Counting the levels of a linear potential with a Yukawa centre

In the continuum in three dimensions, H = −∇² + V(r) (ħ = 1, mass ½), with V(r) = r − e^(−0.5r)/r. For E = 8, 6.6 and 5, limit the number N(ℓ) of levels below E with angular momentum ℓ, and the total Σ(2ℓ + 1)N(ℓ).

Limits and their constants are rounded outwards to the digits shown (lower ones down, upper ones up), before being turned into whole counts. The tables' limits and the percentages come from the printed numbers.

In t = ln r, N(ℓ) counts the levels of −d²/dt² − q below −λ², where λ = ℓ + ½ and q = r²(E − V). At E = 8, q = 8r² − r³ + r e^(−0.5r), which peaks at r ≈ 5.3 and vanishes at 8.00. As q ≤ 76.23 ≤ 9.5², only ℓ ≤ 8 can count (Hardy). Each nodal interval needs its own share of ∫q₊^p dt, where q₊ = max(q, 0) (Bargmann for p = 1, otherwise Glaser–Martin–Grosse–Thirring):
∫q₊ dt ≈ 87.297, times 1/2, gives N ≤ 43.65/λ
∫q₊² dt ≈ 4456.3, times 3/16, gives N ≤ 835.6/λ³
∫q₊⁴ dt ≈ 1.7831×10⁷, times 945/8192, gives N ≤ 2057000/λ⁷
∫√q₊ dt ≈ 15.939, times 2/π, gives N ≤ 10.15, as V is monotonic (Calogero–Cohn)
Solvable wells in t, with y ∝ r^b, give both limits. Morse's c + A(2y − y²) has ⌈(√A − √(λ² − c))/|b| − ½⌉ levels. A negative count means none. Interval arithmetic proves:
(a) Aimed at ℓ = 0, y = (r/5.3)² allows q ≥ 76(2y − y²), so N ≥ ⌈3.858 − λ/2⌉.
(b) Aimed at ℓ = 0, y = (r/5.3)^(3/2) allows q ≤ 0.01 + 78(2y − y²), so N ≤ ⌈5.388 − 2√(λ² − 0.01)/3⌉.
The table has the three integral limits that depend on λ, which are to be rounded down, and the lettered ones, which are to be rounded up. Then come the range that all the limits prove, Calogero and Cohn's included, and the true N from a validated node count.
ℓ | p=1 | p=2 | p=4 | (a) | (b) | proved | N
0 | 87.3 | 6690 | 264000000 | 3.60 | 5.07 | 4–6 | 5
1 | 29.1 | 248 | 121000 | 3.10 | 4.40 | 4–5 | 4
2 | 17.5 | 53.5 | 3380 | 2.60 | 3.73 | 3–4 | 4
3 | 12.5 | 19.5 | 320 | 2.10 | 3.06 | 3–4 | 3
4 | 9.70 | 9.17 | 55.1 | 1.60 | 2.39 | 2–3 | 2
5 | 7.94 | 5.03 | 13.6 | 1.10 | 1.73 | 2 | 2
6 | 6.72 | 3.05 | 4.20 | 0.60 | 1.06 | 1–2 | 1
7 | 5.82 | 1.99 | 1.55 | 0.10 | 0.39 | 1 | 1
8 | 5.14 | 1.37 | 0.65 | −0.40 | −0.27 | 0 | 0
The total, 126, is bracketed by 4 + 12 + 15 + 21 + 18 + 22 + 13 + 15 = 120 and 6 + 15 + 20 + 28 + 27 + 22 + 26 + 15 = 159. For ℓ ≤ 8, Bargmann alone allows 739, and all the integrals 350. Numerically, as λ rises from ½, N drops at λ ≈ 0.83, 2.60, 4.37, 6.13 and 7.87. These have Σλ ≈ 21.80 and Σλ³ ≈ 819.4, which are 50% and 98% of their Lieb–Thirring limits, 43.65 and 835.6.

At E = 6.6, q = 6.6r² − r³ + r e^(−0.5r), which peaks at r ≈ 4.4 and vanishes at 6.61. As q ≤ 43.09 ≤ 7.5², only ℓ ≤ 6 can count. The integrals are about 49.842, 1433.3, 1829900 and 12.217, so N ≤ 24.93/λ, 268.8/λ³, 211100/λ⁷ and 7.78.
(a) Aimed at ℓ = 0, y = (r/4.4)² allows q ≥ 43(2y − y²), so N ≥ ⌈2.778 − λ/2⌉.
(b) Aimed at ℓ = 0, y = (r/4.4)^(3/2) allows q ≤ 0.01 + 44(2y − y²), so N ≤ ⌈3.923 − 2√(λ² − 0.01)/3⌉.
ℓ | p=1 | p=2 | p=4 | (a) | (b) | proved | N
0 | 49.9 | 2160 | 27100000 | 2.52 | 3.60 | 3–4 | 4
1 | 16.7 | 79.7 | 12400 | 2.02 | 2.93 | 3 | 3
2 | 9.98 | 17.3 | 346 | 1.52 | 2.26 | 2–3 | 2
3 | 7.13 | 6.27 | 32.9 | 1.02 | 1.60 | 2 | 2
4 | 5.54 | 2.95 | 5.65 | 0.52 | 0.93 | 1 | 1
5 | 4.54 | 1.62 | 1.39 | 0.02 | 0.26 | 1 | 1
6 | 3.84 | 0.98 | 0.44 | −0.48 | −0.40 | 0 | 0
The total, 57, is bracketed by 3 + 9 + 10 + 14 + 9 + 11 = 56 and 4 + 9 + 15 + 14 + 9 + 11 = 62.

At E = 5, q = 5r² − r³ + r e^(−0.5r), which peaks at r ≈ 3.3 and vanishes at 5.02. As q ≤ 19.15 ≤ 4.5², only ℓ ≤ 3 can count. The integrals are about 22.670, 287.82, 72429 and 8.4594, so N ≤ 11.34/λ, 53.97/λ³, 8356/λ⁷ and 5.39.
(a) Aimed at ℓ = 0, y = (r/3.3)² allows q ≥ 19(2y − y²), so N ≥ ⌈1.679 − λ/2⌉.
(b) Aimed at ℓ = 0, y = (r/3.3)^(3/2) allows q ≤ 0.01 + 20(2y − y²), so N ≤ ⌈2.482 − 2√(λ² − 0.01)/3⌉.
ℓ | p=1 | p=2 | p=4 | (a) | (b) | proved | N
0 | 22.7 | 432 | 1070000 | 1.42 | 2.16 | 2–3 | 2
1 | 7.56 | 15.992 | 490 | 0.92 | 1.49 | 1–2 | 2
2 | 4.54 | 3.46 | 13.7 | 0.42 | 0.82 | 1 | 1
3 | 3.24 | 1.26 | 1.30 | −0.08 | 0.15 | 0–1 | 1
The total, 20, is bracketed by 2 + 3 + 5 = 10 and 3 + 6 + 5 + 7 = 21.